Bounds on the magnetization curve of the spin-1/2 Heisenberg antiferromagnet on the rutile net, J = (1/4, 1)

Spins 1/2 sit on the infinite rutile net (six- and three-coordinated sites). Its 3D cell has six sites (A1, A2, B1 to B4), and B3(−1,1,0) is B3 shifted by (−1,1,0) cells. Each cell's twelve bonds form two symmetry classes:
class 1, J₁ = 1/4: A1–B1, A1–B4, A2–B2, A2–B3(−1,1,0) (making three-site paths)
class 2, J₂ = 1: A1–B2, A1–B2(0,0,−1), A1–B3, A1–B3(0,0,−1), A2–B1(−1,0,0), A2–B1(−1,0,1), A2–B4(0,1,0), A2–B4(0,1,1) (making one-dimensional strands)
H = Σ J Sᵢ·Sⱼ − h Σ Sᶻᵢ counts each bond once, with ħ = 1. Bound the ground-state energy per site e at every h ≥ 0, and the field h* at which all spins become polarized.

Decimal bounds and ranges are rounded outwards (lower ends down, upper ends up). Gaps come from the rounded bounds.

Let c₁, c₂ be the mean of ⟨S·S⟩ over each class, and m that of ⟨Sᶻ⟩, which by site letter is m = (1/3)m(A) + (2/3)m(B). Then e = (1/6)c₁ + (4/3)c₂ − hm. A piece with total spin T has Tᶻ ≤ T, so any rising line under its levels, plotted against T, is an operator inequality in Tᶻ. Averaged over the piece's symmetry copies, it holds for these means in any state. S₁, S₂, … are a piece's spins as listed, and a sum of spins shares its letter with its quantum number.

The bond A1–B1 has levels −3/4, 1/4 at T = 0, 1, so c₁ ≥ max[−3/4, m(A) + m(B) − 3/4].
The bond A1–B2 likewise gives c₂ ≥ max[−3/4, m(A) + m(B) − 3/4].
(a) On the four-arm star {A1, B2, B3, B2(0,0,−1), B3(0,0,−1)}, K = S₂+S₃+S₄+S₅ and T = S₁+K give S₁·K = (1/2)T(T+1) − (1/2)K(K+1) − 3/8. Its lowest level for each T is −1, −3/2, 1 at T = 1/2, 3/2, 5/2, and Tᶻ averages to m(A) + 4m(B). So
  4c₂ ≥ max[−3/2, (5/2)m(A) + 10m(B) − 21/4].
(b) On the six-arm star {A1, B1, B2, B3, B4, B2(0,0,−1), B3(0,0,−1)}, K = S₂+…+S₇ and T = S₁+K give S₁·K = (1/2)T(T+1) − (1/2)K(K+1) − 3/8. Its lowest level for each T is −1, −3/2, −2, 3/2 at T = 1/2, 3/2, 5/2, 7/2, and Tᶻ averages to m(A) + 6m(B). So
  2c₁ + 4c₂ ≥ max[−2, (7/2)m(A) + 21m(B) − 43/4].
(c) On the square {A1, A1(0,0,1), B2, B3} (opposite corners first), K = S₁+S₂, L = S₃+S₄ and T = K+L give K·L = (1/2)T(T+1) − (1/2)L(L+1) − (1/2)K(K+1). Its lowest level for each T is −2, −1, 1 at T = 0, 1, 2, and Tᶻ averages to 2m(A) + 2m(B). So
  4c₂ ≥ max[−2, 2m(A) + 2m(B) − 2, 4m(A) + 4m(B) − 3].

Minimizing e under these, with c₁ ≤ 1/4, c₂ ≤ 1/4, |m(A)| ≤ 1/2 and |m(B)| ≤ 1/2, gives a broken line:
h | optimal c₁, c₂ | optimal m(A), m(B) | e ≥
0 to 45/28 | −1/4, −3/8 | −1/6, 5/12 | −13/24 − (2/9)h
45/28 to 75/28 | −3/8, −5/16 | −1/30, 49/120 | −23/48 − (47/180)h
75/28 to 15/4 | −1/4, −1/4 | 1/10, 2/5 | −3/8 − (3/10)h
above 15/4 | 1/4, 1/4 | 1/2, 1/2 | 3/8 − (1/2)h
As e is concave in h, and its slope is at least −1/2, only the corners need proof, each by a positive combination of the inequalities:
  h = 0: e = c₂ + (1/6)(c₁ + 2c₂) ≥ −3/8 − 1/6 = −13/24
  h = 45/28: e = (1/28)(8c₂ − 5m(A) − 20m(B)) + (1/6)(c₁ + 2c₂) + (5/14)(2c₂ − m(A) − m(B)) ≥ −3/8 − 1/6 − 5/14 = −151/168
  h = 75/28: e = (1/6)(c₁ − m(A) − m(B)) + (5/84)(8c₂ − 5m(A) − 20m(B)) + (3/7)(2c₂ − m(A) − m(B)) ≥ −1/8 − 5/8 − 3/7 = −33/28
  h = 15/4: e = (1/6)(c₁ − m(A) − m(B)) + (2/3)(c₂ − m(A) − m(B)) + (1/12)(8c₂ − 5m(A) − 20m(B)) ≥ −1/8 − 1/2 − 7/8 = −3/2

Trial states give upper bounds. In the cone state the spins have azimuth 0° at A1, 0° at A2, 180° at B1, 180° at B2, 180° at B3, 180° at B4 in every cell, and one polar angle θ. So e ≤ −(3/8) sin²θ + (3/8) cos²θ − (1/2)h cos θ, which is least at cos θ = (1/3)h, up to 1.
State 1 has A1 and A2 down and the rest up: c₁ = −1/4, c₂ = −1/4 and m = 1/6, so e ≤ −3/8 − (1/6)h.
State 2 has all spins up: c₁ = 1/4, c₂ = 1/4 and m = 1/2, so e ≤ 3/8 − (1/2)h.

The pieces are added one at a time below. Gaps are relative to 0.375, the size of the trial energy at h = 0. The last column is what the inequalities allow once e is at most the trial energy, before that is rounded.
h | e ≥ from bonds | with (a) | with (b) | with (c) | e ≤ | gap | m over its saturated value
0 | −1.125 | −0.625 | −0.542 | −0.542 | −0.375 (state 1) | 45% | ≤ 0.60
1 | −1.292 | −0.813 | −0.792 | −0.764 | −0.541 (state 1) | 59% | ≤ 0.70
2 | −1.459 | −1.063 | −1.042 | −1.002 | −0.708 (state 1) | 78% | 0.16 to 0.91
3 | −1.625 | −1.313 | −1.300 | −1.275 | −1.125 (state 2) | 40% | 0.38 to 1.00

Above h = 15/4 the lower bound equals the polarized state's energy, so h* ≤ 15/4. The cone is lower than that state up to h = 3. Small tilts εu, with u = 2, 2, −1, −1, −1, −1 on A1, A2, B1, B2, B3, B4, do better. As Σ(uᵢ − uⱼ)² is 36 and 72 by class, they change a cell's energy by ε²/2 times hΣSᵢuᵢ² − ΣJSᵢSⱼ(uᵢ − uⱼ)² = 6h − 81/4, which is negative for h < 27/8. So 3.375 ≤ h* ≤ 3.750.